When does the finite-range well √r (1 − r)² first bind in two dimensions, |m| = 1? Pointwise and averaged bounds

Take H = −∇² − g v(r) (ħ = 1, mass ½) in the continuum in two dimensions, with v(r) = √r (1 − r)² for r < 1 and v = 0 beyond. Bound states with |m| = 1 appear at g = g₁, g₂, …. Write the radial function at zero energy as r f, and bound g₁ by iterating from f₀ = 1 − 2r/3. Compare the start 1 − r²/2, and the case of |m| = 2.

Bounds are rounded outwards (lower ones down, upper ones up), and Temple's parameter ρ is rounded down. Errors and gaps come from the printed numbers.

Let h = Gf be the bounded solution of −h″ − 3h′/r = v f on r ≤ 1 with h′(1) = −2h(1), which joins on to the radial function 1/r outside. G has a positive kernel and eigenvalues 1/gⱼ, so g₁ lies between the extremes of f/Gf for any positive f (Collatz–Wielandt). Put fₙ₊₁ = Gfₙ.

v f₀ = √r − 8r^(3/2)/3 + 7r^(5/2)/3 − 2r^(7/2)/3
f₁ = 184/10395 − 4r^(5/2)/45 + 32r^(7/2)/231 − 28r^(9/2)/351 + 8r^(11/2)/495
f₀/f₁ has an interior minimum just above 52.3 at r ≈ 0.21, and has its maximum (1/3)/(8/2145) = 715/8 = 89.375 at r = 1.
v f₁ = 184√r/10395 − 368r^(3/2)/10395 + 184r^(5/2)/10395 − 4r³/45 + 1096r⁴/3465 − 60232r⁵/135135 + 42464r⁶/135135 − 2164r⁷/19305 + 8r⁸/495
f₂ = 12886/42567525 − 736r^(5/2)/467775 + 1472r^(7/2)/800415 − 736r^(9/2)/1216215 + 4r⁵/1575 − 137r⁶/20790 + 60232r⁷/8513505 − 2654r⁸/675675 + 2164r⁹/1911195 − r¹⁰/7425
f₁/f₂ has its minimum (184/10395)/(12886/42567525) = 376740/6443 ≈ 58.473 at r = 0, and has its maximum (8/2145)/(7723/133783650) = 498960/7723 ≈ 64.607 at r = 1. Then f₃ and f₄ are found in the same way, but not written out.

G is symmetric, so aᵢ₊ⱼ = ∫₀¹ r³ v fᵢ fⱼ dr depends only on i + j, and each aₖ/aₖ₊₁ is a Rayleigh quotient above g₁.
a₀ = 2/9 − 20/33 + 74/117 − 8/27 + 8/153 = 304/65637 ≈ 0.004631534
a₁ = 4916/66891825 ≈ 0.00007349179, a₀/a₁ = 1316700/20893 ≈ 63.02111
a₂ ≈ 1.18716466×10⁻⁶, a₁/a₂ ≈ 61.90531
a₃ ≈ 1.92425411×10⁻⁸, a₂/a₃ ≈ 61.69480
a₄ ≈ 3.12126220×10⁻¹⁰, a₃/a₄ ≈ 61.64987

Temple's inequality needs a number ρ ≤ g₂. Here Tr G = ∫₀¹ r v dr/2 = 8/315 ≈ 0.025397, so g₁ ≤ a₁/a₂ ≤ 61.91 gives g₂ ≥ 1/(8/315 − 1/61.91) ≥ 108. With ρ = 108, g₁ ≥ (ρaₖ₊₁ − aₖ)/(ρaₖ₊₂ − aₖ₊₁) if the numerator is positive, and k = 0 gives about 0.00330558/0.0000547220. The row for fₙ gives the extremes of fₙ₋₁/fₙ, and then Temple's lower and Rayleigh's upper bound from the unrounded moments up to a₂ₙ, each pair with its relative gap.

iterate | least ratio | greatest | gap/g₁ | Temple | Rayleigh | gap/g₁
f₁ | 52.3 | 89.4 | 60% | 60.4 | 61.91 | 2.4%
f₂ | 58.4 | 64.7 | 10% | 61.590 | 61.650 | 0.097%
f₃ | 60.74 | 62.20 | 2.4% | 61.6345 | 61.63755 | 0.0049%
f₄ | 61.41 | 61.76 | 0.57% | 61.63673 | 61.636900 | 0.00028%

A validated node count gives 61.6368635 < g₁ < 61.6368636, and g₂ ≈ 267.2. Measured from the middle of that interval, the last step divided the least ratio's error by 4.0 and Rayleigh's by 19. Knowing g₂ ≥ 267 would raise Temple's bound at f₂ to 61.63638, and cut its error from 0.076% to 0.00078%.

Starting instead from f₀ = 1 − r²/2:
v f₀ = √r − 2r^(3/2) + r^(5/2)/2 + r^(7/2) − r^(9/2)/2
f₁ = 1004/45045 − 4r^(5/2)/45 + 8r^(7/2)/77 − 2r^(9/2)/117 − 4r^(11/2)/165 + 2r^(13/2)/221
f₀/f₁ has an interior minimum just above 44.8 at r ≈ 0.010, and has its maximum (1/2)/(548/109395) = 109395/1096 ≈ 99.813 at r = 1.
v f₁ = 1004√r/45045 − 2008r^(3/2)/45045 + 1004r^(5/2)/45045 − 4r³/45 + 976r⁴/3465 − 14134r⁵/45045 + 5128r⁶/45045 + 4424r⁷/109395 − 1544r⁸/36465 + 2r⁹/221
f₂ = 189863/482431950 − 4016r^(5/2)/2027025 + 8032r^(7/2)/3468465 − 4016r^(9/2)/5270265 + 4r⁵/1575 − 61r⁶/10395 + 14134r⁷/2837835 − 641r⁸/450450 − 4424r⁹/10830105 + 193r¹⁰/546975 − 2r¹¹/31603
f₁/f₂ has its minimum (1004/45045)/(189863/482431950) = 10752840/189863 ≈ 56.635 at r = 0, and has its maximum (548/109395)/(125036/1642565925) = 2057055/31259 ≈ 65.807 at r = 1.
a₀ = 2/9 − 4/11 + 4/15 − 3/34 − 1/19 + 1/42 = 9172/1119195 ≈ 0.008195176
a₁ = 627197/4927697775 ≈ 0.0001272799, a₀/a₁ ≈ 64.38703
a₂ ≈ 2.046815×10⁻⁶, a₁/a₂ ≈ 62.18438
So a₁/a₂ gives g₁ ≤ 62.19, an error of 0.90% instead of 0.44%, and f₁/f₂ lies between 56.6 and 65.9, a gap of 15% instead of 10%.

For |m| = 2, the radial function is r²f, −h″ − 5h′/r = v f with h′(1) = −4h(1), and aᵢ₊ⱼ = ∫₀¹ r⁵ v fᵢ fⱼ dr. From f₀ = 1 − 4r/5:
v f₀ = √r − 14r^(3/2)/5 + 13r^(5/2)/5 − 4r^(7/2)/5
f₁ = 4/495 − 4r^(5/2)/65 + 8r^(7/2)/75 − 52r^(9/2)/765 + 16r^(11/2)/1045
f₀/f₁ has an interior minimum just above 114 at r ≈ 0.17, and has its maximum (1/5)/(172/314925) = 62985/172 ≈ 366.19 at r = 1.
v f₁ = 4√r/495 − 8r^(3/2)/495 + 4r^(5/2)/495 − 4r³/65 + 224r⁴/975 − 17048r⁵/49725 + 206192r⁶/799425 − 15764r⁷/159885 + 16r⁸/1045
f₂ = 6907/119041650 − 16r^(5/2)/32175 + 32r^(7/2)/51975 − 16r^(9/2)/75735 + 4r⁵/2925 − 56r⁶/14625 + 17048r⁷/3828825 − 12887r⁸/4796550 + 15764r⁹/18706545 − 4r¹⁰/36575
f₁/f₂ has its minimum (4/495)/(6907/119041650) = 10581480/75977 ≈ 139.27 at r = 0, and has its maximum (172/314925)/(1009/363738375) = 198660/1009 ≈ 196.89 at r = 1.
a₀ = 2/13 − 12/25 + 242/425 − 144/475 + 32/525 = 464/440895 ≈ 0.001052405
a₁ = 692/121246125 ≈ 5.707399×10⁻⁶, a₀/a₁ = 31900/173 ≈ 184.3931
a₂ ≈ 3.315251×10⁻⁸, a₁/a₂ ≈ 172.1559
a₃ ≈ 1.965382×10⁻¹⁰, a₂/a₃ ≈ 168.6823
a₄ ≈ 1.173104×10⁻¹², a₃/a₄ ≈ 167.5369
Tr G² = 1/23205 ≈ 0.000043094 and g₁ ≤ a₁/a₂ ≤ 172.2 allow ρ = 326. Temple's quotient at f₂ is about (3.09189×10⁻⁸)/(1.85894×10⁻¹⁰), so the moments give 166.32 ≤ g₁ ≤ 167.54, while f₁/f₂ lies between 139 and 197. These gaps are 0.73% and 35% of the node count's g₁ ≈ 166.9.